The transverse-field Ising model on a polyhedron of 8 triangles and 10 quadrilaterals, at Γ = 0.5

With Pauli matrices on 16 sites, H = C − Γ Σ Xᵢ and C = Σ J ZᵢZⱼ over 32 bonds:
J = −1 on the path 1–2–…–16, 1–4, 1–6, 2–7, 3–7, 3–10, 3–12, 3–13, 4–13, 5–16, 6–15, 7–10, 7–15, 8–15, 9–14, 11–14, 13–15, 13–16
Bound the lowest energy E₀.

Bounds are rounded outwards (lower ones down, upper ones up), and the values g(b) are rounded down before they are summed. Errors come from the printed bounds.

C is least, −32, in 2 configurations, such as all up. So −32 − 16×0.5 = −40 ≤ E₀ ≤ −32. Give each site half of its bonds' energy, of size at most ½Σ|J|. Xᵢ anticommutes with that, so E₀ ≥ −8×√(0.5² + 1.5²) − 4×√(0.5² + 2²) − 4×√(0.5² + 3²) ≥ −33.061.

No off-diagonal element is positive, so E₀ ≥ min Hψ/ψ over configurations, for any ψ > 0 (Barta). Take ψ = r^(C/2) with r = 0.596. If flipping site i raises C by 2bᵢ, then Hψ/ψ = Σ g(bᵢ) with g(b) = −b/2 − 0.5×0.596ᵇ, which is at least −3.023 at b = 6, −2.064 at 4, −1.606 at 3, −1.178 at 2, −0.798 at 1, −0.5 at 0, −0.339 at −1, −0.408 at −2, −0.862 at −3, −1.963 at −4, −8.156 at −6. The worst configuration at 9 of the 26 values of C:
C | configurations | down spins of the worst | Hψ/ψ
−32 | 2 | {} | 4g(6) + 4g(4) + 8g(3) ≥ −33.196
−26 | 16 | {1} | 4g(6) + 2g(4) + 6g(3) + 2g(2) + g(1) + g(−3) ≥ −29.872
−24 | 16 | {4} | 2g(6) + 5g(4) + 6g(3) + 2g(1) + g(−4) ≥ −29.561
−20 | 84 | {3} | g(6) + 4g(4) + 6g(3) + 2g(2) + 2g(1) + g(−6) ≥ −33.023
−12 | 1112 | {3,6} | 3g(4) + 4g(3) + 3g(2) + 4g(1) + g(−4) + g(−6) ≥ −29.461
−8 | 2986 | {7,13} | 4g(3) + 6g(2) + 4g(1) + 2g(−6) ≥ −32.996
−2 | 8288 | {1,7,13} | 3g(3) + 4g(2) + 3g(1) + 2g(0) + g(−1) + g(−3) + 2g(−6) ≥ −30.437
6 | 5776 | {1,5,8,10,13} | 4g(2) + 3g(1) + g(0) + 2g(−1) + g(−2) + 3g(−3) + g(−4) + g(−6) ≥ −21.397
24 | 2 | {1,3,5,7,9,11,13,15} | 4g(−2) + 8g(−3) + 4g(−4) ≥ −16.38
The other 17 values of C give at least −30.256, so Barta's bound is E₀ ≥ −33.196.

The eigenvector certifies −32.54191 ≤ E₀ ≤ −32.54190. It has mean X ≈ 0.14, and weight ≈ 0.93 on the 2 minima of C. Optimized Barta and Rayleigh bounds, with sizes counted after symmetry, and errors from that upper end relative to the 0.5419 that it gains below −32:
  log ψ ∝ C (1 parameter, 0.1 s): −33.183 (118%) and −32.427 (21%)
  a weight per bond (5 parameters, 0.1 s): −32.818 (51%) and −32.459 (15%)
  + ZᵢZⱼ at distance 2 (16 parameters, 0.3 s): −32.564 (4.1%) and −32.5331 (1.6%)
  + all ZᵢZⱼ (23 parameters, 0.3 s): −32.555 (2.4%) and −32.5369 (0.92%)
  + any function of each bᵢ (31 parameters, 1 s): −32.5431 (0.22%) and −32.54170 (0.037%)
Minimizing ⟨H⟩ subject only to ⟨O†O⟩ ≥ 0 needs no enumeration. It gives −32.602 (11%; 73 moments) with O spanned by 1 and single Paulis, −32.602 (11%; 189 moments, 0.1 s) with bond ZZ too and −32.54215 (0.046%; 1464 moments, 4 s) with all bond strings.

The two simple lower bounds at other fields, each retuned:
Γ | anticommutation ≥ | r | Barta ≥ | E₀ ≤
0.25 | −32.27 | 0.53 | −32.40 | −32.13
1 | −36.02 | 0.676 | −35.69 | −34.17
3 | −58.23 | 0.843 | −56.75 | −51.89
10 | −163.45 | 0.9501 | −162.68 | −160.83